Weighted clusters for the mixed-field Ising antiferromagnet on the centred pyrochlore lattice, J = (1, 1), g = 3.5, h = 2.5

Spins 1/2 with Pauli matrices X, Y, Z sit on the infinite centred pyrochlore lattice (an extra site inside every tetrahedron). Its 3D cell has six sites (A1 to A4, B1, B2), and A2(0,1,0) is A2 shifted by (0,1,0) cells. Each cell's 20 bonds form two symmetry classes:
class 1, J₁ = 1: A1–A2, A1–A2(0,1,0), A1–A3, A1–A3(1,0,0), A1–A4, A1–A4(0,0,−1), A2–A3, A2–A3(1,−1,0), A2–A4, A2–A4(0,−1,−1), A3–A4, A3–A4(−1,0,−1) (making a connected net)
class 2, J₂ = 1: A1–B1, A1–B2, A2–B1(0,−1,0), A2–B2, A3–B1(−1,0,0), A3–B2, A4–B1(0,0,1), A4–B2 (spokes, making a connected net)
H = Σ J ZᵢZⱼ − h Σ Xᵢ − g Σ Zᵢ counts each bond once, with g = 3.5 and h = 2.5. Bound the ground-state energy per site, e.

Bounds are rounded outwards (lower ones down, upper ones up). Gaps and percentages come from the printed numbers.

Let z₁, z₂ be the means of ⟨ZZ⟩ over each class, x(A), x(B) those of ⟨X⟩ over each letter's sites and m(A), m(B) those of ⟨Z⟩ over each letter's sites. Then e = 2z₁ + (4/3)z₂ − (5/3)x(A) − (5/6)x(B) − (7/3)m(A) − (7/6)m(B). A site's X term anticommutes with its half of its bonds plus its Z term, of norm 7.5 at an A site and 5.5 at a B site. Their squares add, so e ≥ −(2/3)√(2.5² + 7.5²) − (1/3)√(2.5² + 5.5²) ≥ −7.2844.

Any state bounds e from above. These repeat a unit along the given cell vectors, perhaps with commuting or disjoint gates on top, so that interval arithmetic can evaluate them on the infinite lattice.
optimized unit | repeated by | e ≤
six unentangled spins | (1,0,0) (0,1,0) (0,0,1) | −3.2507
six spins with 20 commuting gates exp(−iθSᶻSᶻ), one a bond, in local axes | (1,0,0) (0,1,0) (0,0,1) | −3.3970
one 16-site and one 8-site cluster | (1,0,2) (1,0,0) (1,−2,0) | −3.3450
one 16-site and one 8-site cluster joined by four 4-site gates | (1,1,1) (1,0,2) (1,−1,−1) | −3.3933

For Anderson's cluster bound, spread one cell's total couplings, 12 for z₁, 8 for z₂, −10 for x(A), −5 for x(B), −14 for m(A) and −7 for m(B), over the matching terms in a cluster, to make an operator W. Averaged over its symmetry copies, ⟨W⟩ = 6e in the ground state, so e ≥ λ/6 for its lowest eigenvalue λ. The weights can be tuned, and other terms added with weights that cancel over equivalent places, since neither changes that average. These are six of 49 clusters tried with tuned weights, each the best trade-off of bound and simplicity in its size range, except IV, picked as a weaker contrast:
I, B1 with its four neighbours: B1, A1, A2(0,1,0), A3(1,0,0), A4(0,0,−1)
II, a tetrahedron with three of its 13 neighbours: A1, A2, A4, B2, A3, A1(0,−1,0), A4(0,−1,−1)
III, A1 with its eight neighbours: A1, B1, B2, A2, A3, A4, A2(0,1,0), A3(1,0,0), A4(0,0,−1)
IV, B1 with its four neighbours and four further sites: B1, A1, A2(0,1,0), A3(1,0,0), A4(0,0,−1), B2, B2(1,0,0), B2(0,1,0), B2(0,0,−1)
V, a triangle with eight of its ten neighbours: A1, A2, B2, A3, A4, A1(0,−1,0), A2(0,1,0), A3(1,0,0), A4(0,0,−1), A3(1,−1,0), A4(0,−1,−1)
VI, a triangle with its ten neighbours: A1, A2, B2, A3, A4, B1, B1(0,−1,0), A1(0,−1,0), A2(0,1,0), A3(1,0,0), A4(0,0,−1), A3(1,−1,0), A4(0,−1,−1)

The table has certified lower bounds on e, with the number of free weights in brackets. The gap is from a row's best bound to the best trial state's energy, relative to that energy's magnitude, 3.3970.
cluster | sites | bonds by class | equal weights | tuned weights | added pair terms | added three-site terms | gap | seconds
I | 5 | 6+4 | −3.4769 | none free | none free | none free | 2.4% | <0.1
II | 7 | 9+4 | −3.7325 | −3.4549 (13) | −3.4258 (47) | −3.4250 (205) | 0.82% | 3
III | 9 | 12+8 | −3.6222 | −3.4300 (4) | −3.4164 (12) | −3.4162 (36) | 0.57% | 1
IV | 9 | 6+8 | −3.5214 | −3.4743 (3) | −3.4619 (8) | −3.4618 (12) | 1.9% | 0.5
V | 11 | 18+4 | −3.8386 | −3.4295 (13) | −3.4167 (61) | not run | 0.58% | 14
VI | 13 | 18+12 | −3.6189 | −3.4206 (18) | −3.4107 (89) | not run | 0.40% | 66
On VI, tuned weights close 89% of the gap from −3.6189 and added pair terms 4.5%. The 7 sites of II beat the 9 of IV by 0.0368.

Number the sites of III from 1 to 9. Each row's terms share its weight evenly.
for | terms | equal weight | mean in a ground state of that W | tuned weight
z₁ | 1–4, 1–5, 1–6, 1–7, 1–8, 1–9 | 6 | −0.429 | 9
z₁ | 4–5, 4–6, 5–6, 7–8, 7–9, 8–9 | 6 | 0.154 | 3
z₂ | 1–2, 1–3 | 2 | −0.558 | 3.3
z₂ | 2–7, 2–8, 2–9, 3–4, 3–5, 3–6 | 6 | 0.313 | 4.7
x(A) | 1 | −10/7 | 0.598 | −7.9
x(A) | 4, 5, 6, 7, 8, 9 | −60/7 | 0.831 | −2.1
x(B) | 2, 3 | −5 | 0.691 | −5
m(A) | 1 | −2 | −0.757 | −6.5
m(A) | 4, 5, 6, 7, 8, 9 | −12 | 0.498 | −7.5
m(B) | 2, 3 | −7 | 0.707 | −7
Equal weights let m(A) be −0.757 on site 1 but 0.498 on the equivalent site 4. Tuning gives these two terms the weights −6.5 and −1.3, and both means become 0.221 in a mixture of the tuned W's lowest states. With these rounded weights, interval Cholesky factorization proves W ≥ −20.5826, so e ≥ −3.4305. The table's −3.4300 comes from a separate certificate, with the weights tuned to seven decimals.

That optimum still tells apart operators that the lattice makes equivalent. Added terms equalize the set below, the best of up to four tried, using one of the eight further free weights.
added terms | mean beforehand | weight
Y₁Y₄, Y₁Y₅, Y₁Y₆, Y₁Y₇, Y₁Y₈, Y₁Y₉ | 0.136 | −1.4
Y₄Y₅, Y₄Y₆, Y₅Y₆, Y₇Y₈, Y₇Y₉, Y₈Y₉ | 0.224 | 1.4
The ten earlier weights are now 8.2, 3.8, 3.3, 4.7, −8.3, −1.7, −5, −6.4, −7.6, −7. With this rounding, W ≥ −20.5040, so e ≥ −3.4174, a gain of 0.0131. The table's −3.4164 comes from a separate certificate, with all twelve free weights tuned to seven decimals.

The best lower bound is the table's entry for VI with added pair terms, whose certificate isn't printed. So −3.4107 ≤ e ≤ −3.3970, which is 0.1463 to 0.1600 below the unentangled state's −3.2507.
uncertified mean | optimum of cluster VI | best trial state | difference × coefficient in e
z₁ | −0.0591 | −0.0438 | 0.0306
z₂ | 0.1066 | 0.1109 | 0.0057
x(A) | 0.9132 | 0.9264 | −0.0220
x(B) | 0.7162 | 0.7166 | −0.0003
m(A) | 0.2241 | 0.2230 | 0.0026
m(B) | 0.6795 | 0.6821 | −0.0030
The last column adds up to 0.0136, which differs from cluster VI's gap of 0.0137 owing to rounding.

Retuning cluster V, without added terms, at other values of h gives these bounds, beside some of its uncertified means:
h | e ≥ | x(A) | x(B)
1 | −2.2720 | 0.79 | 0.39
1.5 | −2.6251 | 0.85 | 0.54
2 | −3.0152 | 0.89 | 0.64
3 | −3.8601 | 0.93 | 0.77
3.5 | −4.3024 | 0.94 | 0.81
4.5 | −5.2107 | 0.95 | 0.87
Used as a trial state at another h, the original ground state has energy e + (−(2/3)x(A) − (1/3)x(B))(h − 2.5), which can't be below that row's bound. Since e ≤ −3.3970, h = 3.5 gives (2/3)x(A) + (1/3)x(B) ≤ (−4.3024 + 3.3970)/(−1) ≤ 0.906 and h = 1.5 gives (2/3)x(A) + (1/3)x(B) ≥ (−2.6251 + 3.3970)/1 ≥ 0.771.